Four protons in the 0h11/2 shell with a Gaussian force: bounds on the lowest I = 12 level

Four protons occupy one j = 11/2 orbit, a finite basis of 12 states, as in the simplest model of ¹⁵⁰Er on a ¹⁴⁶Gd core. In MeV,
H = −2 n₀ − 1.5 n₂ − 0.75 n₄ − 0.12 n₆ + 0.43 n₈ + 1.3 n₁₀,
where n_J counts the pairs of angular momentum J = 0, 2, …, 10. The pair energies come, scaled and rounded, from an attraction ∝ exp(−r²/μ²) in even partial waves, and a repulsion half as strong in odd ones, with μ = 2 in units of the oscillator length. Bound E, the lowest of the two levels with total spin I = 12.

Bounds are rounded outwards (lower ones down, upper ones up), and the certificate's collected terms down. Gaps and percentages come from the printed numbers.

⟨H⟩ depends only on the mean n_J ≥ 0, so minimizing it under any conditions that every state obeys bounds E from below. There are 4·3/2 = 6 pairs, so E ≥ 6·(−2) = −12. Written as a sum over pairs, I² fixes X = 6 n₂ + 20 n₄ + 42 n₆ + 72 n₈ + 110 n₁₀ at I(I + 1) + 4·2·j(j + 1) = 156 + 286 = 442. These sum rules give 1.26, at n₀ = 109/55 and n₁₀ = 221/55.

The square of the rank-k multipole operator (k = 2, …, 11) can't be negative. Recoupled into pairs, it is G_k = 4 + 2 Σ R_k(J) n_J ≥ 0, with R_k(J) = −12{11/2 11/2 J; 11/2 11/2 k} (a 6j symbol). With v particles unpaired (the seniority), the quasi-spin Casimir gives n₀ = (4 − v)(10 − v)/24. Only v = 4 occurs here, so n₀ = 0.

Of these 11 inequalities the minimum violates four. Each step imposes the violated one that raises the bound most. Bounds come from the unrounded minima.
1. G₃ = 4 − (6006 n₀ + 3198 n₂ − 1058 n₄ − 2730 n₆ + 294 n₈ + 2574 n₁₀)/3003 is −3.41 there. Imposing G₃ ≥ 0 gives E ≥ 2.05, at n₀ ≈ 0.962, n₈ ≈ 2.95 and n₁₀ ≈ 2.09. In its place, n₀ ≤ 0 would give 1.93, G₅ (which was −2.6) would give 1.69 and G₇ (which was −0.45) would give 1.31.
2. Imposing n₀ ≤ 0 gives E ≥ 2.22, at n₂ ≈ 1.41, n₈ ≈ 1.89 and n₁₀ ≈ 2.70. In its place, G₇ (which was −0.50) would give 2.06.
Now all 11 hold. For a certificate, subtract the conditions with rounded multipliers, collect terms, and give all 6 pairs the lowest coefficient:
H ≥ H − 0.183 G₃ − 0.169 (−n₀) − 0.0266 (X − 442)
≥ 11.025 − 1.465 n₀ − 1.465 n₂ − 1.347 n₄ − 1.404 n₆ − 1.468 n₈ − 1.470 n₁₀
≥ 11.025 − 6·1.470 ≥ 2.20. The unrounded certificate, which isn't printed, proves the stronger 2.22.
Leaving out one group at a time, the linear program falls to 1.93 without the odd-rank G_k and to 2.06 without seniority, and can spare the even-rank G_k.

Trial states in this sector bound E from above. One of greatest G₂, with n_J ≈ 0, 0.78, 0.29, 0.95, 1.22, 2.76, gives E ≤ 2.62. The best I = 12 vector in 5 determinants (3 ms), with n_J ≈ 0, 0.79, 0.36, 0.51, 1.82, 2.52, gives E ≤ 2.56. The best vector's excess of 0.36 MeV over 2.20 comes from the certificate's terms (multiplier times value in the unrounded state), led by 0.183·1.41 for G₃ (72%), 0.123·0.359 for n₄ (12%) and 0.066·0.512 for n₆ (9%). The other 7% is rounding and smaller terms.

For O of the form a†a†a† (T1) or a†a†a (T2), the three-body terms of O†O + OO† ≥ 0 cancel, which leaves 28 matrix conditions on the n_J, of size ≤ 6. Step 2 violates five, above all T2 at rank 5/2. That one implies −81 n₀ − 52 n₂ + 121 n₄ + 170 n₆ + 21 n₈ − 30 n₁₀ ≥ 0, where step 2 has −115, and this cut alone gives 2.36. With all 28, a minimum (uncertified) has n_J ≈ 0, 1.03, 0.32, 0.44, 1.38, 2.83.
conditions | E ≥ | gap | time
sum rules | 1.26 | 39% | <1 ms
linear program | 2.22 | 10% | <1 ms
+ T1 | 2.22 | 10% | 20 ms
+ T2 | 2.44 | 3.6% | 50 ms
Gaps to the upper bound are shares of the 3.3 MeV spread of the pair energies. So 2.44 ≤ E ≤ 2.56 MeV, with the lower bound from the T2 row, whose own certificate isn't printed.

Nearby spins have these numbers of levels, two lower bounds and upper bound.
I | levels | linear program | + T1, T2 | E ≤
8 | 4 | −0.13 | 0.04 | 0.34
9 | 2 | 0.46 | 0.69 | 0.94
10 | 3 | 0.88 | 1.04 | 1.20
11 | 1 | 1.58 | 1.80 | 2.23
12 | 2 | 2.22 | 2.44 | 2.56
13 | 1 | 2.91 | 3.13 | 3.60
14 | 1 | 3.65 | 3.87 | 4.14
16 | 1 | 5.30 | 5.51 | 5.54
A further trial vector, of unrestricted spin, puts the ground state at or below −2.09. Run on all 15 possible spins, listed or not, the linear program proves that it has I = 0, the least bound among the rest being −1.88 at I = 2.